Closed-walk bounds for the Γ-matrix Kitaev model on a bond-depleted simple cubic lattice, K = (3, 3, 3, 2)

Spins 3/2, each with five anticommuting Hermitian matrices Γ that square to 1, sit on an infinite simple cubic lattice with 1/3 of its bonds removed. Its 3D cell has four sites (A1, A2, B1, B2), and A2(1,0,−1) is A2 shifted by (1,0,−1) cells. Each cell's eight bonds form four symmetry classes:
class 1, K₁ = 3: A1–A2, A1–A2(1,0,−1) (making chains)
class 2, K₂ = 3: A1–B2(0,1,−1), A2–B1 (making dimers)
class 3, K₃ = 3: B1–B2, B1–B2(−1,0,−1) (making chains)
class 4, K₄ = 2: A1–A2(1,0,0), A1–A2(0,0,−1) (making chains)
A site uses a different Γ for each of its bonds in H = Σ K ΓᵢΓⱼ. Bound the ground-state energy per site, e, without assuming a flux sector.

Bounds are rounded outwards (lower ones down, upper ones up), and any percentage after “over” down. Gaps come from the printed bounds.

Kitaev's mapping turns H into free Majorana fermions with conserved bond signs uᵢⱼ = −uⱼᵢ = ±1. For the best signs, e = −⟨|ε|⟩/2, averaged over the eigenvalues ε of Mᵢⱼ = iKuᵢⱼ. Row sums show |ε| ≤ 13. The moments μₙ = ⟨εⁿ⟩ count closed walks, and odd loops cancel against their reverses. Let w₁, w₂, w₃, w₄ be the mean product of iu around these loops, from −1 (π flux) to 1:
w₁: A1–A2–A1(0,0,1)–A2(1,0,0), two squares a cell
w₂: A1–A2–A1(0,0,1)–A2(1,0,0)–A1(1,0,0)–A2(1,0,−1), two hexagons a cell
w₃: A1–A2(1,0,0)–B1(1,0,0)–B2(0,0,−1)–B1(0,0,−1)–A2(0,0,−1), two hexagons a cell
w₄: A1–A2–A1(0,0,1)–A2(1,0,1)–A1(1,0,1)–A2(1,0,0), two hexagons a cell
With ΣK² = 35 at A1 and 27 at B1,
  μ₂ = 31
  μ₄ = 1695 + 144w₁
  μ₆ = 111475 + 24624w₁ + 1944w₂ + 1944w₃ + 864w₄
  μ₈ = 8088575 + 3148128w₁ + 440640w₂ + 368064w₃ + 213120w₄ + 261216v
where −1 ≤ v ≤ 1 averages the 30 further loops a cell that 8 steps can trace.

Cauchy–Schwarz gives e ≥ −√μ₂/2 ≥ −2.7839. An even polynomial that touches t = |ε| from above at 4 and 8 uses more:
  180224 + 19200t² − 192t⁴ + t⁶ − 110592t = (t − 4)²(t − 8)²(176 + 24t + t²) ≥ 0.
Averaging gives 110592⟨|ε|⟩ ≤ 561459 − 3024w₁ + 1944w₂ + 1944w₃ + 864w₄, which is at most 569235, at w₁ = −1, w₂ = 1, w₃ = 1 and w₄ = 1. So e ≥ −189745/73728 > −2.5736.

For a trial sector, take u = 1 along each bond as listed, but −1 on B1–B2(−1,0,−1) and A1–A2(0,0,−1), repeated in every cell. Then w₁ = −1, w₂ = 1, w₃ = 1 and w₄ = 1, and this sector has μ₄ = 1551 and μ₆ = 91603. Hölder's inequality gives e ≤ −√(μ₂³/μ₄)/2 ≤ −2.1913, and polynomials under |ε| of degree 8, 12 and 32 give −2.3864, −2.4522 and −2.5052. An uncertified band sum is −2.5114.

Any even polynomial above |ε| on [0, 13] bounds e from below once every loop is given its worst flux. A linear program picks one of each degree, and Sturm's theorem checks it. The last two columns describe the uncertified optimum, and like the gap they use the loop relations.
degree | loop types | e ≥ | with loop relations | relative gap to −2.5052 | touches at t | w₁, w₂, w₃, w₄
2 | 0 | −2.7839 | −2.7839 | 11% | 5.6 | –
4 | 1 | −2.7025 | −2.7025 | 7.9% | 5.2, 13.0 | −1
6 | 4 | −2.5687 | −2.5687 | 2.5% | 3.4, 7.9 | −1, 1, 1, 1
8 | 11 | −2.5658 | −2.5584 | 2.1% | 3.3, 7.7, 13.0 | −1, 1, 1, 1
10 | 46 | −2.5594 | −2.5340 | 1.1% | 2.7, 6.5, 8.7 | −0.97, 1, 1, 1
12 | 200 | −2.5594 | −2.5311 | 1.0% | 2.5, 6.2, 8.5, 13.0 | −1, 1, 1, 1
The 9726 loop relations at degree 12 are among the linear inequalities that follow when two loops' signs fix that of a third.

The best lower bound is the table's entry for degree 12 with loop relations, from a separate polynomial that isn't printed. So −2.5311 ≤ e ≤ −2.5052. At degree 12 with the loop relations, w₁ ≥ −0.18 would force e ≥ −2.5048, so over 59% of those squares have π flux; and w₂ ≤ −0.19 would force e ≥ −2.5051, so over 40% of those hexagons have zero flux; and w₃ ≤ −0.71 would force e ≥ −2.5049, so over 14% of those hexagons have zero flux. The 0.0259 between the bounds is too wide for this energy argument to fix the sign of w₂ or w₃. Only w₁, w₂ and w₃ were tested in this way.